Frustrating spins 1/2 on a singly bridged pair of triangles

All 6 sites have spin s = 1/2. H = Σ J Sᵢ·Sⱼ over 7 bonds:
J = 2 on 3–4
J = 1 on 1–2, 1–3, 4–5, 4–6
J = x on 2–3, 5–6
As x rises from 0, bound the first point x* at which the ground state's total spin changes.

Bounds are rounded outwards (lower ones down, upper ones up), and the intercepts and slopes of the states' lines are rounded up. Percentages come from the printed bounds.

Write H = A + xB. For x ≤ 0, Lieb–Mattis applies to the sublattices {1,4} and {2,3,5,6}, of spins 2×1/2 = 1 and 4×1/2 = 2, so S = 1. Let E be the lowest energy with S = 1, and F that of the other 3 sectors. Certified diagonalization (<0.1 s) gives, at x = 0:
S | multiplets | energy ≥ | slope ⟨B⟩ ≤
0 | 5 | −2.323 | −0.622
1 | 9 | −2.645 | 0.422
2 | 5 | −1.459 | 0.350
3 | 1 | 1.499 | 0.501

Split B into solvable pieces:
  S₂·S₃ ≥ −(1/2)×(1/2 + 1) = −0.75
  S₅·S₆ ≥ −(1/2)×(1/2 + 1) = −0.75
So B ≥ −0.75 − 0.75 = −1.5. By Weyl, F ≥ −2.323 − 1.5x while E's state at x = 0 gives E ≤ −2.644 + 0.422x, so x* ≥ 0.321/1.922 ≥ 0.167.

E and F are concave, so they lie above their chords and below their states' lines ⟨A⟩ + x⟨B⟩. The spin holds while one of E's lines is under F's chords, and has changed once one of F's lines is under E's chords. A coarse scan first finds the spin changed at x = 0.5, so start there.
x = 0.5: E ≥ −2.444 with line −2.631 + 0.376x, and F ≥ −2.646 (S = 0) with line −2.309 − 0.672x.
  −2.631 + 0.376x minus F's chord is −0.308 at 0 and 0.203 at 0.5, so x* ≥ 0.5×0.308/0.511 ≥ 0.301.
  −2.309 − 0.672x minus E's chord is 0.336 at 0 and −0.201 at 0.5, so x* ≤ 0.5×0.336/0.537 ≤ 0.313.
x = 0.31: E ≥ −2.5169 with line −2.6401 + 0.3978x, and F ≥ −2.52 (S = 0) with line −2.3182 − 0.6508x.
  −2.6401 + 0.3978x minus F's chord is −0.3171 at 0 and 0.003218 at 0.31, so x* ≥ 0.31×0.3171/0.320318 ≥ 0.3068.
  −2.3182 − 0.6508x minus E's chord is 0.3268 at 0 and −0.003048 at 0.31, so x* ≤ 0.31×0.3268/0.329848 ≤ 0.3072.

So 0.3068 ≤ x* ≤ 0.3072. The width is 0.13% of the lower end, and Weyl's bound reached 54% of that end. To first order in x, S = 0 would cross at (−2.323 + 2.645)/(0.422 + 0.622) ≈ 0.308. Classical spins start to cant near 0.500. Further diagonalization finds a ground state with S = 0 at x = 0.308, 0.5, 1, 1.5, 2, 3, 5 and 10.